How many s, p, d, f and g electrons does the lawrencium atom have?

The lawrencium atom has 103 electrons and a fixed nucleus, with H = Σᵢ(−½∇ᵢ² − 103/rᵢ) + W (continuum, nonrelativistic, atomic units), where W sums 1/rᵢⱼ over 5253 pairs. Let n count the electrons with orbital angular momentum l. Bound ⟨n⟩ in an exact ground state, of energy E.

Bounds are rounded outwards (lower ones down, upper ones up). The gap and percentages come from the printed numbers.

The Hartree–Fock determinant [Rn] 5f¹⁴ 6d² 7s ⁴F gives E ≤ −33557. So for any number t, a lower bound L on H + tn gives, in the ground state, t⟨n⟩ ≥ L − E ≥ L + 33557. Smearing the 103 electrons to Gaussians of width s lowers their repulsion, and their difference from a screening charge (charges q shaped like exp(−r²/a²)) has a positive Coulomb energy. Dropping that square gives Onsager's inequality W ≥ Σᵢu(rᵢ) − D, with u(r) = maxₛ[Σq erf(r/√(a² + s²))/r − 1/(√(2π)s)] and D = ΣΣqq′/√(π(a² + a′²)). That leaves independent electrons, whose lowest levels we add up. At t = 0, (q, a) = (3.9, 0.021), (15.5, 0.077), (39.1, 0.23), (41.9, 0.77) gives D ≤ 13000.93 (the unrounded sum of self-energies near 289, 1245, 2652, 910 and cross terms near 855, 745, 239, 2819, 947, 2300). At a few radii, with one term for each Gaussian and the smeared electron's self-energy last, adding the terms as rounded:

r | best s | u(r) | screened charge 103 − ru
0.01 | 0.011 | 175 + 224 + 191 + 61 − 36 = 615 | 96.9
0.03 | 0.016 | 116 + 212 + 190 + 61 − 25 = 554 | 86.4
0.1 | 0.034 | 39.0 + 140.6 + 178.7 + 61.0 − 11.7 = 407.6 | 62.2
0.3 | 0.080 | 13.0 + 51.7 + 119.7 + 58.1 − 5.0 = 237.5 | 31.8
1 | 0.27 | 3.90 + 15.50 + 39.10 + 38.42 − 1.48 = 95.44 | 7.6
3 | 1.2 | 1.30 + 5.16 + 13.03 + 13.93 − 0.33 = 33.09 | 3.7
10 | 4.2 | 0.390 + 1.549 + 3.907 + 4.186 − 0.095 = 9.937 | 3.6

Lower bounds on the filled levels of −½∇² − 103/r + u are 1s² −4703.57, 2s² −840.60, 2p⁶ −818.59, 3s² −221.65, 3p⁶ −210.08, 3d¹⁰ −187.90, 4s² −59.98, 4p⁶ −54.31, 4d¹⁰ −43.53, 4f¹⁴ −28.35, 5s² −13.86, 5p⁶ −11.45, 5d¹⁰ −7.07, 6s² −2.28, 5f¹⁴ −1.68, 6p⁶ −1.67, 6d³ −0.86, so E ≥ −21068.48 − 13000.93 ≥ −34070. That gap, 513 or 1.5% of the upper bound's size, gets divided by t, so t can't be small, while a large t distorts the atom.

The term tn shifts every level of one l by t, so t > 0 bounds the count from below and t < 0 from above. Each time the screening is refitted and the levels are refilled. An l that the determinant leaves empty is only lowered. The table has the best t of a round series, and, if that gives information, a smaller and a larger one.

l | t | L | count
s | 150 | −33018 | ≥ 3.5
s | 300 | −32263 | ≥ 4.3
s | 700 | −30663 | ≥ 4.1
s | −20 | −34625 | ≤ 53.4
s | −50 | −35940 | ≤ 47.7
s | −100 | −38664 | ≤ 51.1
p | 100 | −32425 | ≥ 11.3
p | 200 | −31225 | ≥ 11.6
p | 500 | −29245 | ≥ 8.6
p | −20 | −34976 | ≤ 71.0
p | −50 | −36761 | ≤ 64.1
p | −100 | −40230 | ≤ 66.8
d | 20 | −33581 | ≥ −1.2 (no information)
d | 50 | −32983 | ≥ 11.4
d | 100 | −32453 | ≥ 11.0
d | −20 | −35093 | ≤ 76.8
d | −50 | −36966 | ≤ 68.2
d | −100 | −40674 | ≤ 71.2
f | 20 | −33751 | ≥ −9.7 (no information)
f | 50 | −33460 | ≥ 1.9
f | 100 | −33460 | ≥ 0.9
f | −30 | −35489 | ≤ 64.4
f | −70 | −37825 | ≤ 61.0
f | −150 | −43654 | ≤ 67.4
g | −20 | −34552 | ≤ 49.8
g | −50 | −35848 | ≤ 45.9
g | −100 | −38803 | ≤ 52.5

With the p levels raised by 200, (q, a) = (4.9, 0.024), (20, 0.094), (35.8, 0.27), (38.5, 0.92) gives D ≤ 12122.08 and, per electron, the lower bounds 1s² −4720.31, 2s² −854.89, 2p⁶ −632.97, 3s² −234.19, 3d¹⁰ −200.73, 4s² −70.12, 4d¹⁰ −53.97, 4f¹⁴ −39.17, 3p⁶ −22.65, 5s² −20.25, 5d¹⁰ −13.11, 5f¹⁴ −7.07, 6s² −4.80, 6d¹⁰ −2.30, 7s² −1.54, 7d⁹ −0.93, so H + tn ≥ −19102.75 − 12122.08 ≥ −31225. Compared with t = 0, the filling has 7 more in 6d, 2 more in 7s and 9 more in 7d, with 6 fewer in 4p, 6 fewer in 5p and 6 fewer in 6p. Hence the p count is ≥ (−31225 + 33557)/200 ≥ 11.6.

With the d levels lowered by 50, (q, a) = (4.6, 0.023), (19.4, 0.089), (41.3, 0.28), (32.7, 1.6) gives D ≤ 11177.50 and, per electron, the lower bounds 1s² −4728.81, 2s² −865.39, 2p⁶ −843.23, 3d¹⁰ −262.43, 3s² −246.10, 3p⁶ −234.51, 4d¹⁰ −115.58, 4s² −81.74, 4p⁶ −76.13, 5d¹⁰ −74.01, 6d¹⁰ −59.07, 7d¹⁰ −53.09, 8d¹⁰ −51.29, 4f¹⁴ −50.98, 9d³ −50.77, so H + tn ≥ −25788.03 − 11177.50 ≥ −36966. Compared with t = 0, the filling has 7 more in 6d, 10 more in 7d, 10 more in 8d and 3 more in 9d, with 2 fewer in 5s, 6 fewer in 5p, 14 fewer in 5f, 2 fewer in 6s and 6 fewer in 6p. Hence the d count is ≤ (−36966 + 33557)/(−50) ≤ 68.2.

With the g levels lowered by 50, (q, a) = (4.6, 0.023), (18.8, 0.088), (42, 0.29), (32.7, 1.4) gives D ≤ 11162.52 and, per electron, the lower bounds 1s² −4733.41, 2s² −869.59, 2p⁶ −847.56, 3s² −248.22, 3p⁶ −236.84, 3d¹⁰ −215.32, 4s² −80.85, 4p⁶ −75.31, 4d¹⁰ −64.93, 5g¹⁸ −58.82, 6g¹⁸ −51.95, 7g¹⁸ −50.76, 4f³ −50.73, so H + tn ≥ −24684.63 − 11162.52 ≥ −35848. Compared with t = 0, the filling has 18 more in 5g, 18 more in 6g and 18 more in 7g, with 11 fewer in 4f, 2 fewer in 5s, 6 fewer in 5p, 10 fewer in 5d, 14 fewer in 5f, 2 fewer in 6s, 6 fewer in 6p and 3 fewer in 6d. Hence the g count is ≤ (−35848 + 33557)/(−50) ≤ 45.9.

Taking the best rows, and that each count lies between 0 and 103:

l | determinant | certified
s | 2 + 2 + 2 + 2 + 2 + 2 + 1 | 4.3 to 47.7
p | 6 + 6 + 6 + 6 + 6 | 11.6 to 64.1
d | 10 + 10 + 10 + 2 | 11.4 to 68.2
f | 14 + 14 | 1.9 to 61.0
g | 0 | 0.0 to 45.9

The lower bounds account for 29.2 of the 103 electrons, or 28%. The table shows a positive mean count for s, p, d and f, and leaves that open for g.